Ising model on the layered tetragonal lattice, with J₁, J₂, J₄, W and h

The infinite layered tetragonal lattice consists of the integer points (x, y, z), with metric R² = 2x² + 2y² + 3z². Each site has a spin σ = ±1, and H = Σ J σᵢσⱼ + Σ W σᵢσⱼσₖ − Σ h σᵢ, counting each pair once, with couplings labelled by symmetry class. W acts on every image of the right triangle (0,0,0), (1,0,0), (0,0,1) (8 per site).

class | R² | example | pairs per site
1 | 2 | (0,0,0) to (1,0,0) | 2
2 | 3 | (0,0,0) to (0,0,1) | 1
4 | 5 | (0,0,0) to (1,0,1) | 4

Bound the ground-state energy per site, E₀, for (J₁, J₂, J₄, W, h) = (−3, 1, −2, 1, 4), (3, 3, −1, 2, 16) and (5, 1, −2, 1, 1).

With spatial averages M = ⟨σ⟩, C = ⟨σᵢσⱼ⟩ and T = ⟨σᵢσⱼσₖ⟩, the energy per site is E = 2J₁C₁ + J₂C₂ + 4J₄C₄ + 8WT − hM. An inequality that holds in every state of a small cluster can be averaged over all the cluster's symmetry images. That makes it a linear constraint on these moments in any configuration, periodic or not. Below, a, b, c, … are the values on a cluster's sites, in order, and brackets give the classes of their pairs. Each step adds a constraint that the last optimum violates, and minimizes E again. The steps were picked from a wider search, with the final certificate known.

For (−3, 1, −2, 1, 4), E = −4M − 6C₁ + C₂ − 8C₄ + 8T. Term by term, E ≥ −27 at the moments (M, C₁, C₂, C₄, T) = (1, 1, −1, 1, −1).
On the pair a (0,0,0), b (0,0,1) [in class 2], L₁ = ⟨(1−a)(1−b)⟩ = 1 − 2M + C₂ ≥ 0. It was −2 at the last optimum; now linear programming gives E ≥ −25 at (1, 1, 1, 1, −1).
On the right triangle a (0,0,0), b (1,0,0), c (0,0,1) [ab in class 1; ac in 2; bc in 4; abc in T], L₂ = ⟨(1+a)(1−b)(1−c)⟩ = 1 − M − C₁ − C₂ + C₄ + T ≥ 0. It was −2; now E ≥ −71/3 at (1/3, 1, −1/3, 1, −1).
On (0,0,0), (1,0,0), (0,0,1) [ab in 1; ac in 2; bc in 4], ⟨(a−b+c)²⟩ = 3 − 2C₁ + 2C₂ − 2C₄ ≥ 1, as the sum is odd, so L₃ = 1 − C₁ + C₂ − C₄ ≥ 0. It was −4/3; now E ≥ −97/5 at (3/5, 1/5, 1/5, 1, −1).
On the sites of L₂, L₄ = ⟨(1−a)(1−b)(1+c)⟩ = 1 − M + C₁ − C₂ − C₄ + T ≥ 0. It was −8/5; now E ≥ −17 at (−1, 1, 1, 1, −1).
The certificate is E + 17 = (5/2)L₂ + 5L₃ + (3/2)L₄ + 4(1 − C₄) + 4(1 + T), in which no term is negative. From above, a search of periodic cells suggests σ = −1 everywhere. Per cell 0 of 2, 0 of 1 and 0 of 4 pairs are antiparallel, which matches the optimum, so E₀ = −17.
Relative to the ordering energy (a uniformly random configuration’s energy minus this one’s), 17, the gap went 59%, 47%, 39%, 14%, 0, and dropping one constraint reopens it to 4.7% (L₂), 39% (L₃) or 14% (L₄). For general couplings the multipliers are (−2J₁ − J₂)/2 on L₂, J₂ + h on L₃, (2J₁ + J₂ + 2h)/2 on L₄, −2J₁ − 2J₂ − 4J₄ − 2h on (1 − C₄) and 8W − h on (1 + T). Varying h alone, the proof holds for 5/2 ≤ h ≤ 6.

For (3, 3, −1, 2, 16), E = −16M + 6C₁ + 3C₂ − 4C₄ + 16T. With L₁ to L₄, E ≥ −25 at (0, −1, −1, 0, −1).
On the sites of L₃, (a+b+c)² ≥ 1 gives L₅ = 1 + C₁ + C₂ + C₄ ≥ 0. It was −1; now E ≥ −24 at (0, −1/2, −1, 1/2, −1).
On the sites of L₂, L₆ = ⟨(1−a)(1+b)(1−c)⟩ = 1 − M − C₁ + C₂ − C₄ + T ≥ 0. It was −1; now E ≥ −23 at (1/3, −1/3, −1/3, −1/3, −1).
On the rectangle a (0,0,0), b (1,0,0), c (0,0,1), d (1,0,1), add these lines, whose means follow the arrows:
  a + b + c + d → 4M
  2(ab + cd) → 4C₁
  2(ac + bd) → 4C₂
  2(ad + bc) → 4C₄
  3(abc + abd + acd + bcd) → 12T
Over 2⁴ states the least sum is −4, so L₇ = 1 + M + C₁ + C₂ + C₄ + 3T ≥ 0. It was −8/3; now E ≥ −16 at (1/2, 0, 0, 0, −1/2).
The certificate is E + 16 = (21/4)L₁ + (3/4)L₂ + (23/4)L₄ + (13/8)L₆ + (21/8)L₇. Take σ = −1 only where 2x + 2y + z ≡ 0 mod 4 (4-site cell). Per cell 4 of 8, 2 of 4 and 8 of 16 pairs are antiparallel, which matches the optimum, so E₀ = −16.
Relative to the ordering energy, 16, the gap went 56%, 50%, 44%, 0, and dropping one constraint reopens it to 44% (L₁), 19% (L₂), 144% (L₄), 12% (L₆) or 44% (L₇). The simpler choice of σ = −1 only where x + y + z ≡ 0 mod 2 (2-site cell) has moments (0, −1, −1, 1, 0), so the certificate's nonzero term is L₂ = 4, and it lies (3/4)·4 = 3 above the lower bound.

For (5, 1, −2, 1, 1), E = −M + 10C₁ + C₂ − 8C₄ + 8T. With L₁ to L₇, E ≥ −19 at (0, −1, −1, 1, 0).
The certificate is E + 19 = (2/3)L₁ + (7/4)L₄ + (25/12)L₇ + (37/6)(1 + C₁) + (25/3)(1 − C₄). Take σ = −1 only where x + y + z ≡ 0 mod 2 (2-site cell). Per cell 4 of 4, 2 of 2 and 0 of 8 pairs are antiparallel, which matches the optimum, so E₀ = −19.
Relative to the ordering energy, 19, dropping one constraint reopens the gap to 37% (L₄) or 37% (L₇). Dropping just L₁ costs nothing. As T = (1/4)L₄ + (1/4)L₇ − (1/2)(1 + C₁), any configuration within ε of E₀ has −(3/37)ε ≤ T ≤ (1/7)ε.

The searches whose results were kept took 1 s.